Band minimum with Raman-type spin–orbit coupling, in a rectangular lattice with plane group p2mm

A spin-½ particle in the infinite plane has H = p² + 1.5 p₁σy + σz + V, where p₁ and p₂ are the components of −i∇ along ∇x and across it (on the side of ∇y), and

V = −0.2 C₁ − 0.2 C₂ − 0.4 C₃
C₁ = cos y
C₂ = cos x
C₃ = cos x cos y

The coordinates are the phases bᵢ·r of the cell's reciprocal basis, so ∇² = ∂x² + 0.75∂y², with energies in units of ħ²b₁²/2m. Reciprocal vectors G = (h, j) have integer entries, and |G|² = h² + 0.75j². Bound its least energy E₁ over all Bloch vectors.

Bounds are rounded outwards (lower ones down, upper ones up), and squared distances are rounded up. Percentages come from the printed numbers.

Term by term, V ≥ v = −(0.2×1 + 0.2×1 + 0.4×1) = −0.8. First bound E₀, the least energy of p² + V, whose eigenfunction is positive and so fully symmetric.

function | t = p² | mean square
f₁ = 1 | 0 | 1
f₂ = cos y | 0.75 | 1/2
f₃ = cos x | 1 | 1/2
f₄ = cos x cos y | 1.75 | 1/4
f₅ = cos 2y | 3 | 1/2
f₆ = cos x cos 2y | 4 | 1/4

C₁f₁ = f₂
C₂f₁ = f₃
C₃f₁ = f₄
Vf₁ = −0.2 f₂ − 0.2 f₃ − 0.4 f₄
C₁f₂ = (1/2) f₁ + (1/2) f₅
C₂f₂ = f₄
C₃f₂ = (1/2) f₃ + (1/2) f₆
Vf₂ = −0.1 f₁ − 0.2 f₃ − 0.2 f₄ − 0.1 f₅ − 0.2 f₆

Orthogonal to f₁ and f₂, p² + V ≥ t + v ≥ 1 − 0.8 = 0.2. So E = −0.167 is a lower bound if the Schur complement of p² + V − E on f₁ and f₂ is nonnegative. Each other function lowers that by at most the product of its couplings over t + v − E, which leaves [[a, b], [b, c]], with
a = 0.167 − 0.02/0.367 − 0.04/1.117 ≥ 0.0766
c = 0.4585 − 0.02/0.367 − 0.01/1.117 − 0.005/2.367 − 0.01/3.367 ≥ 0.3899
|b| = |−0.1 − 0.02/0.367 − 0.02/1.117| ≤ 0.1725
As a > 0 and ac ≥ b², E₀ ≥ −0.167. From above, f₁ + u f₂ has energy (−0.2 u + 0.375 u²)/(1 + 0.5 u²), and u = 0.26 gives E₀ ≤ −0.025. More functions give −0.092 ≤ E₀ ≤ −0.091.

Without V the least energy is min [p² − √(2.25 p² + 1)] = −145/144, so E₁ ≥ −1.81. Multiplying the minimizing spinor plane wave by that eigenfunction gives E₁ ≤ E₀ − 145/144 ≤ −1.09. Completing squares, H = (p₁ + 0.75σy)² + p₂² − 0.5625 + 1σz + V. A gauge field, even a matrix one, can't bring the kinetic energy below that of the spinor's modulus, so this diamagnetic inequality gives E₁ ≥ E₀ − 0.5625 − 1 ≥ −1.66. Or give a share s of p² to the spin terms and the rest to V, and add the two parts' least energies. These rows include the best of s = 0.1, 0.2, …, 0.9:

s | spin part ≥ | lattice part ≥ | E₁ ≥
0.5 | −1.35 | −0.20 | −1.55
0.7 | −1.12 | −0.31 | −1.43
0.9 | −1.03 | −0.50 | −1.53

V's symmetries, with the spin turned to match and time reversed for each reflection, leave 1/4 of the zone, a quadrilateral with corners Γ = (0, 0), Y = (0, 1/2), X = (1/2, 0) and S = (1/2, 1/2). Keep 82 spinor waves, and use H ≥ p² − 1.5 |p| − 1.8 on the rest, with |p| ≥ |G| − max |k|, in a Schur complement at energy 0.5, to get a lower matrix. Cut the domain into cells, and let μ be the lower matrix's least eigenvalue at k, which is at most the lowest band there. For any point c, μ − |k − c|² is concave in k, so its least value at the corners bounds the whole cell. With rounded entries, eight triangles give E₁ ≥ −1.23:

corners | μ there | c | squared distance to c | least difference
Γ, Y, (1/4, 1/4) | −1.18, −1.13, −1.17 | (0.06, 0.18) | 0.03, 0.09, 0.04 | −1.22
Γ, (1/4, 0), (1/4, 1/4) | −1.18, −1.20, −1.17 | (0.17, 0.04) | 0.04, 0.01, 0.04 | −1.22
(1/4, 0), (3/8, 1/8), (1/4, 1/4) | −1.20, −1.20, −1.17 | (0.31, 0.06) | 0.01, 0.01, 0.04 | −1.21
(1/4, 0), X, (3/8, 1/8) | −1.20, −1.21, −1.20 | (0.4, 0) | 0.03, 0.01, 0.02 | −1.23
(1/4, 1/4), Y, S | −1.17, −1.13, −1.15 | (0.27, 0.46) | 0.04, 0.08, 0.06 | −1.21
(1/4, 1/4), (3/8, 1/8), (1/2, 1/4) | −1.17, −1.20, −1.18 | (0.39, 0.14) | 0.03, 0.01, 0.03 | −1.21
(1/4, 1/4), (1/2, 1/4), S | −1.17, −1.18, −1.15 | (0.4, 0.29) | 0.03, 0.02, 0.05 | −1.20
(3/8, 1/8), X, (1/2, 1/4) | −1.20, −1.21, −1.18 | (0.46, 0.04) | 0.02, 0.01, 0.04 | −1.22

Ritz's value at X gives E₁ ≤ −1.202724. The slack is the distance to the best upper bound, as a share of E₀ − E₁ ≈ 1.11. Now bisect the worst cell repeatedly, each half keeping its parent's bound if that is better. Here the corner values and distances aren't rounded.

method | E₁ ≥ | slack | time
diamagnetic | −1.66 | 41% | –
sharing, s = 0.7 | −1.43 | 20% | –
two triangles | −1.276 | 6.6% | 16 ms
eight triangles | −1.213 | 0.93% | 0.1 s
30 triangles | −1.202793 | 0.0062% | 0.4 s

So −1.202793 ≤ E₁ ≤ −1.202724. At Γ the band is at least −1.178, so the minimum isn't there. The spin terms gain between 1.10 and 1.11 times what they do without V. At other couplings:

spin–orbit terms times | E₀ − E₁ | without V | a near-best k
0.5 | [1.01, 1.02] | 1.00 | (0, 0)
1 | [1.11, 1.12] | 1.01 | (0.50, 0)
1.5 | [1.51, 1.52] | 1.46 | (0, 0)